H₂⁺ at a bond length of 2 in a spheroidal cavity: finding a lower bound with a short, complete proof

An electron moves around two fixed nuclei on the z axis: A, of charge 1, at z = −1, and B, of charge 1, at z = 1. Its distances are a from A and b from B. A hard wall confines it to a + b ≤ 3. E is the ground-state energy. In atomic units, without the constant Coulomb energy between A and B,
  H = −∇²/2 + V, with V = −1/a − 1/b.
A large variational calculation gives a computed E, which guides the searches but is not used in the proofs. The task is to prove a lower bound without a basis set, and to find an upper bound.

The configurations are |a − b| ≤ 2 ≤ a + b ≤ 3. Let c = (a² + b² − 4)/(2ab), the cosine of the angle between the directions to A and B. The lowest state is unique and has no nodes, so it is a function of a and b that is symmetric in a and b. With Δ = ∇²,
  |∇a|² = 1, |∇b|² = 1, ∇a·∇b = c, Δa = 2/a, Δb = 2/b.

The local energy of φ = exp(−S) is
  W = Hφ/φ = V + ΔS/2 − |∇S|²/2.
For any state ψ of this form, integration by parts gives ⟨ψ|H − W|ψ⟩ = ∫|∇ψ − ψ∇φ/φ|²/2 ≥ 0, so E ≥ inf W (Barta's inequality). Here S must be finite inside the region. It may have cusps, but no kink across a surface, which would add a delta function to W. To be checked by hand, the proof must be short, so allow at most 30 terms in the numerator of W minus a constant, as one fraction in a and b. Limits are for ε → 0⁺. Proved bounds are rounded outwards.

A beam search adds simple terms to S one at a time, within that limit, with constants sized from the variational calculation. At each step it keeps up to three forms of S, judged by their gap to the computed E and the length of the numerator, and in all it tries about 9. The steps below retrace the winning form, and show in hindsight that all but the last fall short of the final bound. Each new term is compared with others that are picked afterwards, from those that do clearly worse, or from the best few of those that are too long for the search.

Start with S = α(a + b) + β ln(3 − a − b), for which
  W = (α − 1)/a + (α − 1)/b − β/(a(3 − a − b)) − β/(b(3 − a − b)) − β/(3 − a − b)² − βc/(3 − a − b)² − (α − β/(3 − a − b))² − c(α − β/(3 − a − b))².
A search over simple configurations finds a few that bound inf W from above.
  At a = 1.5 − ε, b = 1.5 − ε (at the wall, in the midplane), ε²W tends to C₁ = −5β²/18 − 5β/18, which must not be negative.
  At a = 1.2, b = 1.2 (in the midplane), W is W₁ = −11α²/18 + 55αβ/27 − 275β²/162 + 5α/3 − 725β/162 − 5/3.
  At a = 1, b = 1 (between A and B, in the midplane), W is W₂ = 2α − 2β − 2.
So inf W ≤ 2W₁/3 + W₂/3 + 3C₁ = −11α²/27 + 110αβ/81 − 955β²/486 + 16α/9 − 2179β/486 − 16/9, which is concave. Whatever the coefficients, that is at most 0.86.

Some candidates for a term γf, with all the coefficients optimized (computed):
  f | terms in the numerator | best γ | inf W
  (a − b)² | 28 | 0.078 | 1.03
  ln(5 + a² + b²) | 45 | 1.2 | 1.04
  ln(2 + a) + ln(2 + b) | 39 | −2.5 | 1.05
  a² + b² | 26 | 0.17 | 1.13
The winning form has f = a² + b², for which Δf = 12, so that S = α(a + b) + β ln(3 − a − b) + γ(a² + b²).
The optimum has α ≈ 0.0596, β ≈ −1.00 and γ ≈ 0.172. To leave room to round the coefficients, aim for E ≥ 1.127. No short proof of that is found, so settle for E ≥ 1.12.

Round the coefficients to fractions one at a time, optimizing the rest again. Repeat with larger denominators, and keep the shortest proof found. With S = 3(a + b)/50 − ln(3 − a − b) + 17(a² + b²)/100,
  ∂S/∂a = 3/50 + 17a/50 + 1/(3 − a − b) = (59 + 48a − 3b − 17a² − 17ab)/(50(3 − a − b))
  ∂S/∂b = 3/50 + 17b/50 + 1/(3 − a − b) = (59 − 3a + 48b − 17ab − 17b²)/(50(3 − a − b))
  ΔS = 3/(25a) + 3/(25b) + 51/25 + 2/(a(3 − a − b)) + 2/(b(3 − a − b)) + 2(1 + c)/(3 − a − b)²
Multiply W − 1.12 by D = 5000ab(3 − a − b)², which is positive, one part at a time:
  D(V − 1.12) = −45000a − 45000b + 30000a² + 9600ab + 30000b² − 5000a³ + 18600a²b + 18600ab² − 5000b³ − 5600a³b − 11200a²b² − 5600ab³
  DΔS/2 = −10000 + 17700a + 17700b − 4300a² + 37300ab − 4300b² + 300a³ − 29700a²b − 29700ab² + 300b³ + 5100a³b + 10200a²b² + 5100ab³
  D|∇S|²/2 = ab(59 + 48a − 3b − 17a² − 17ab)² − (4 − a² − b²)(59 + 48a − 3b − 17a² − 17ab)(59 − 3a + 48b − 17ab − 17b²) + ab(59 − 3a + 48b − 17ab − 17b²)²
    = −13924 − 10620a − 10620b + 8069a² + 5734ab + 8069b² + 2451a³ + 14289a²b + 14289ab² + 2451b³ − 1147a⁴ − 542a³b − 9194a²b² − 542ab³ − 1147b⁴ + 51a⁵ − 3213a⁴b − 2958a³b² − 2958a²b³ − 3213ab⁴ + 51b⁵ + 578a⁵b + 1156a⁴b² + 1156a³b³ + 1156a²b⁴ + 578ab⁵
  N = D(W − 1.12) = 3924 − 16680a − 16680b + 17631a² + 41166ab + 17631b² − 7151a³ − 25389a²b − 25389ab² − 7151b³ + 1147a⁴ + 42a³b + 8194a²b² + 42ab³ + 1147b⁴ − 51a⁵ + 3213a⁴b + 2958a³b² + 2958a²b³ + 3213ab⁴ − 51b⁵ − 578a⁵b − 1156a⁴b² − 1156a³b³ − 1156a²b⁴ − 578ab⁵
Using the symmetry, put a = 3/2 + v − w/2 and b = 3/2 − v − w/2, with 0 ≤ v ≤ 1 and 0 ≤ w ≤ 1. Then
  4N = wN₁
  N₁ = 3000 − 11745w + 19184w² − 2624v²w − 13422w³ + 3672w⁴ + 4624v⁴w − 289w⁵
    Its terms come closest to cancelling near v² = 0.28, w = 1, so try simple squares, including some that are small there, and choose among them by linear programming:
    = 10(1 − w)²(16 − 17w)² + 94w(2 − 7v²)² + 2w²(1 − w)(962 + 9w² + 193w³)/3 + (1 − w)⁴(1248 + 309w + 386w²)/3 + 24 + 8v²w + 18v⁴w
In the final forms, every term is a product of squares and of factors that are nonnegative in the allowed ranges, so W ≥ 1.12 everywhere, and E ≥ 1.12.

For an upper bound, try ψ = P, with P equal to (3 − a − b) times a polynomial. With the parameters optimized (computed), a constant polynomial gives 1.3274.
For one more term in it, eight candidates are tried. The best, and a few of those that do clearly worse, would give:
  (a + b)²: 1.1959
  a + b: 1.1949
  (a − b)²: 1.2804
  a² + b²: 1.1574
Keep a² + b².

Take S = 0 and P = (3 − a − b)(9 − a² − b²). By the variational principle E ≤ ⟨WP² + |∇P|²/2⟩/⟨P²⟩, where ⟨X⟩ is the mean of X over the allowed region. Here
  W = V + ΔS/2 − |∇S|²/2 = −1/a − 1/b
  P² = 729 − 486a − 486b − 81a² + 162ab − 81b² + 108a³ + 108a²b + 108ab² + 108b³ − 9a⁴ − 36a³b − 18a²b² − 36ab³ − 9b⁴ − 6a⁵ − 6a⁴b − 12a³b² − 12a²b³ − 6ab⁴ − 6b⁵ + a⁶ + 2a⁵b + 3a⁴b² + 4a³b³ + 3a²b⁴ + 2ab⁵ + b⁶
  |∇P|²/2 = 81(1 + c) + 54a(1 + c) + 54b(1 + c) − 18a²(1 + 2c) − 36ab − 18b²(1 + 2c) − 6a³(3 + c) − 6a²b(3 + 5c) − 6ab²(3 + 5c) − 6b³(3 + c) + a⁴(5 + 3c) + 8a³b(1 + c) + 2a²b²(5 + 7c) + 8ab³(1 + c) + b⁴(5 + 3c)
Put a = λ + μ and b = λ − μ. The volume element is proportional to λ² − μ², with μ from −1 to 1 and λ from 1 to 1.5. Every integrand is then a polynomial.
With the exact means, ⟨P²⟩ ≈ 8.76701 and ⟨WP² + |∇P|²/2⟩ = 6089/600, which proves E ≤ 1.1576.

Together, 1.12 ≤ E ≤ 1.1576, a window of 0.0376.